48 bosons on Haldane's sphere at 2l = 14 with Gaussian repulsion

N = 48 bosons share the 15 orbitals of one Landau level on a sphere, a finite shell with l = 7. That is the value 2l = (1/3) N − 2 of the Read–Rezayi ν = 3 state. With n_m the number of pairs of angular momentum 2l − m (m even), and Haldane's pseudopotentials V_m as coefficients,
H = 0.365 n₀ + 0.049 n₂ + 0.007 n₄ + 0.001 n₆.
These are the rounded values for exp(−r²/2) in the n = 0 Landau level, with r the chord in magnetic lengths ℓ and radius √7. There is no neutralizing background. Bound the ground-state energy E.

Bounds are rounded outwards (lower ones down, upper ones up), and the certificate's constant down. Gaps come from the printed numbers.

The 8 numbers n_m ≥ 0 sum to 1128. Spread evenly over the pair states they give 112.56, the mean energy of all 2.9×10¹³ states. The occupations 6 0 0 0 18 0 0 0 0 0 18 0 0 0 6 of the L_z orbitals give E ≤ 78.69. An unrestricted condensate (90 ms) gives E ≤ 81.20. Gaps to the best upper bound are given as shares of the 33.87 gained below that mean.

Minimizing ⟨H⟩ over mean n_m, under conditions that every state obeys, bounds E from below. The rank-k density multipole has the square G_k = 48 + 2 Σ R_k(m) n_m ≥ 0, where the 6j symbol in R_k(m) = 15(−1)^m{7 7 14−m; 7 7 k} makes it a polynomial in x = (14 − m)(15 − m)/112 − 1: R₁ = x, R₂ = (336 x² + 3 x − 112)/221.
With G₁ alone, the minimum 7.82 has n₄ ≈ 1116.63 and n₆ = 216/19, where R₁ ≈ −0.018, −0.357 and G₁ = 0. Dually, with rounded multipliers, every V_m ≥ 0.0073 + 0.0177 R₁, and Σ R_k n_m ≥ −24, so E ≥ 1128·0.0073 − 24·0.0177 ≥ 7.80.
With G₁ and G₂ alone, the minimum 32.19 has n₂ ≈ 622.56, n₄ ≈ 241.18 and n₁₄ ≈ 264.27, where R₂ ≈ −0.267, −0.507, 1.000 and G₁ = G₂ = 0. Dually, again with rounded multipliers, every V_m ≥ 0.0311 + 0.0760 R₁ + 0.0449 R₂, so E ≥ 1128·0.0311 − 24·0.1209 ≥ 32.17.
With G₁, …, G₃ alone, the minimum 63.29 has n₀ ≈ 103.83, n₂ ≈ 518.30, n₈ ≈ 494.12 and n₁₀ ≈ 11.74, where R₃ ≈ 0.446, −0.461, 0.345, −0.137 and G₁ = G₂ = G₃ = 0.
With G₁, …, G₄ alone, the minimum 70.01 has n₀ ≈ 134.95, n₂ ≈ 417.06, n₆ ≈ 322.88, n₈ ≈ 166.65 and n₁₄ ≈ 86.46, where R₄ ≈ 0.258, −0.180, 0.004, −0.431, 1.000 and G₁ = G₂ = G₃ = G₄ = 0.
Each row gives the bound, and the multipole that its minimum violates most, both from unrounded n_m.
conditions | E ≥ | gap | worst multipole | time
G_k, k ≤ 1 | 7.82 | 209% | G₂ = −1090 | <1 ms
G_k, k ≤ 2 | 32.19 | 137% | G₃ = −1053 | <1 ms
G_k, k ≤ 3 | 63.29 | 45% | G₄ = −515 | <1 ms
G_k, k ≤ 4 | 70.01 | 26% | G₉ = −130 | <1 ms
G_k, k ≤ 5 | 70.28 | 25% | all ≥ 0 | <1 ms
Onsager's choice, subtracting the potential's own multipole expansion, gives 69.26 (gap 28%).

A rounded certificate for the full linear program subtracts
0.0811 G₁ + 0.0763 G₂ + 0.0446 G₃ + 0.0166 G₄ + 0.0033 G₅
from H, leaving the constant −10.651200 and pair energies ≥ 0.071718. So E ≥ 1128·0.071718 − 10.651200 ≥ 70.24. The best trial state's excess of 8.45 over that sits, by unrounded values, in G₂ (34%), G₁ (30%), G₃ (19%), G₄ (11%) and G₅ (3%), with the other 3% in smaller terms. The unrounded certificate, which isn't printed, proves the stronger 70.28.

In all, 70.28 ≤ E ≤ 78.69, with the lower bound from the unrounded certificate.

The mean n_m at each optimum, and the structure factor from all the unrounded n_m (uncertified):
m | x | spread evenly | linear program | best trial
0 | 0.88 | 272.60 | 136.42 | 165.99
2 | 0.39 | 235.00 | 410.47 | 348.43
4 | −0.02 | 197.40 | 0 | 118.00
6 | −0.36 | 159.80 | 374.74 | 200.85
8 | −0.63 | 122.20 | 53.03 | 193.95
10 | −0.82 | 84.60 | 59.89 | 22.05
12 | −0.95 | 47.00 | 93.45 | 30.74
14 | −1.00 | 9.40 | 0 | 48.00
G_k/48 for k = 1, …, 12, linear program: 0, 0, 0, 0, 0, 10.46, 11.66, 0.13, 0.44, 3.03, 8.02, 3.72.
Best trial: 0.66, 0.79, 0.74, 1.14, 1.64, 10.22, 3.08, 6.14, 2.18, 3.49, 2.79, 7.66.

Adding ⟨H⟩ ≤ 78.69 and extremizing each quantity proves that every ground state has 136.41 ≤ ⟨n₀⟩ ≤ 183.73, 175.16 ≤ ⟨n₂⟩ ≤ 432.27, ⟨G₆⟩ ≤ 671.17 and G₁ ≤ 103.8. As L(L + 1) = 56 G₁, its angular momentum is L ≤ 75, out of a possible 336.